Handy–Bessis bounds for a linear rotor in the potential 20 cos θ + 10 cos²θ, with M = 2

A linear rigid rotor at an angle θ to a field has H = J² + V, with V = 20 cos θ + 10 cos²θ, in units of its rotational constant. Its angular momentum about the field is M = 2, and J is not truncated. Bound the lowest level of this sector, E₀.

Bounds, including derived ones, are rounded outwards (lower ones down, upper ones up). Widths and widening factors come from the printed numbers.

Let z = cos θ, with a prime for d/dz. The lowest state has no node, so μₜ = ∫zᵗ Gψ dz, with G = (1 − z²), are the moments of a positive measure. For a test function Gh, (H − E)Gh = GR with
  R = (z² − 1)h″ + 6zh′ + (10z² + 20z + 6 − E)h.
At E = E₀, ∫GRψ dz = 0. Taking h = zᵗ gives
  10μₜ₊₂ + 20μₜ₊₁ + [(t + 2)(t + 3) − E]μₜ − t(t − 1)μₜ₋₂ = 0
With μ₀ = 1, in terms of E and μ₁,
  μ₂ = −0.6 + 0.1E − 2μ₁
  μ₃ = 1.2 − 0.2E + 2.8μ₁ + 0.1Eμ₁
  μ₄ = −1 + 0.14E + 0.01E² − 1.6μ₁ − 0.4Eμ₁
  μ₅ = −1.6 + 0.44E − 0.04E² − 4.6μ₁ + 0.78Eμ₁ + 0.01E²μ₁
  μ₆ = 6.68 − 1.448E + 0.052E² + 0.001E³ + 13.52μ₁ − 0.04Eμ₁ − 0.06E²μ₁

Their Hankel matrix must be positive, also when weighted by 1 − z². For instance,
  μ₂ − μ₁² = −0.6 + 0.1E − 2μ₁ − μ₁² ≥ 0
  μ₂μ₄ − μ₃² = −0.84 + 0.296E − 0.032E² + 0.001E³ − 3.76μ₁ + 0.68Eμ₁ − 0.02E²μ₁ − 4.64μ₁² + 0.24Eμ₁² − 0.01E²μ₁² ≥ 0
Where that fails, some h has R > 0, which the integral above forbids at E₀. At E = 2.1,
  h = z² − 1.1z + 0.526
  h′ = 2z − 1.1
  h″ = 2
  R = 10z⁴ + 9z³ + 1.16z² − 0.37z + 0.0514
R is positive for −1 < z < 1, with minimum 0.022 at z ≈ −0.534. As h > 0 too, the local energy E + R/h exceeds E, and E₀ > 2.1 (Barta).
At E = 3.2,
  h = −z² + 1.7z − 0.5
  h′ = −2z + 1.7
  h″ = −2
  R = −10z⁴ − 3z³ + 12.2z² + 4.96z + 0.6
R is positive for −1 < z < 1, with minimum 0.10 at z ≈ −0.202. Here h changes sign at z ≈ 0.378. Kept only where h < 0, so that hR < 0, the test function is a trial state of energy below E, so E₀ < 3.2.
At E = 2.37,
  h = z⁴ + z³ − 3.4z² + 4.4z − 1.83
  h′ = 4z³ + 3z² − 6.8z + 4.4
  h″ = 12z² + 6z − 6.8
  R = 10z⁶ + 30z⁵ + 25.63z⁴ + 3.63z³ − 2.242z² − 0.228z + 0.1571
R is positive for −1 < z < 1, with minimum 0.047 at z ≈ −0.395. Here h changes sign at z ≈ 0.630, so E₀ < 2.37.
The table has the best bounds found as more moments are used, each with an exactly checked h. Diagonalization guides the search for E. The interval's width is relative to the first excitation energy in this sector, E₁ − E₀ ≈ 10.4.

moments up to | matrix size | E₀ | width | seconds
z² | 2 | [−4.1, 36.3] | 3.9 | 0.05
z⁴ | 3 | [2.13, 3.0] | 0.084 | 0.03
z⁶ | 4 | [2.23, 2.347] | 0.011 | 0.04
z⁸ | 5 | [2.2967, 2.3011] | 4.2×10⁻⁴ | 0.04
z¹⁰ | 6 | [2.298848, 2.298923] | 7.2×10⁻⁶ | 0.05
z¹² | 7 | [2.2988835, 2.2988842] | 6.7×10⁻⁸ | 0.06

With moments up to z⁴: leaving out the matrix weighted by 1 − z² widens the interval to [2.13, 8.1], by a factor of 6.9.

E₀ is concave in the coefficient of z in V, with slope ⟨z⟩. The same method gives E₀ ≥ 2.732299 at 19 and E₀ ≥ 1.851919 at 21. The chords to E₀ ≤ 2.2988842 at 20 put ⟨z⟩ in [−0.447, −0.433], and diagonalization gives −0.440.

Perturbation theory about the free rotor multiplies its lowest state by 1 + h₁ + h₂ + …, with
  h₁ = (−70z − 15z²)/21
  h₂ = (7350z + 30000z² + 12250z³ + 1225z⁴)/6174
Its partial sums, of the terms as rounded, compare with the best bounds on E₀ as follows.

order | energy term | sum | (sum − nearer bound)/(E₁ − E₀)
0 and 1 | 52/7 ≈ 7.43 | 7.43 | 0.49
2 | −10000/1029 ≈ −9.72 | −2.29 | −0.44
3 | ≈ 5.65 | 3.36 | 0.10
4 | ≈ 3.93 | 7.29 | 0.48
5 | ≈ −11.82 | −4.53 | −0.66
6 | ≈ 2.65 | −1.88 | −0.40

Let E* be the lowest level for M = 3. With test functions (1 − z²)^(3/2) h,
  R = (z² − 1)h″ + 8zh′ + (10z² + 20z + 12 − E)h
  10μₜ₊₂ + 20μₜ₊₁ + [(t + 3)(t + 4) − E]μₜ − t(t − 1)μₜ₋₂ = 0
  μ₂ = −1.2 + 0.1E − 2μ₁
  μ₃ = 2.4 − 0.2E + 2μ₁ + 0.1Eμ₁
  μ₄ = −1 − 0.02E + 0.01E² + 2μ₁ − 0.4Eμ₁
At E = 9.23,
  h = z² − 1.5z + 0.79
  h′ = 2z − 1.5
  h″ = 2
  R = 10z⁴ + 5z³ − 1.33z² − 0.355z + 0.1883
R is positive for −1 < z < 1, with minimum 0.030 at z ≈ −0.476. Also h > 0, so E* > 9.23.
At E = 9.44,
  h = z⁴ + 0.5z³ − 4z² + 6.1z − 3.066
  h′ = 4z³ + 1.5z² − 8z + 6.1
  h″ = 12z² + 3z − 8
  R = 10z⁶ + 25z⁵ + 16.56z⁴ − 2.72z³ − 2.9z² + 0.096z + 0.15104
R is positive for −1 < z < 1, with minimum 0.013 at z ≈ −0.328. Here h changes sign at z ≈ 0.829, so E* < 9.44.
Moments up to z¹² put E* in [9.4003632, 9.4003637], and E* − E₀ in [7.1014790, 7.1014802].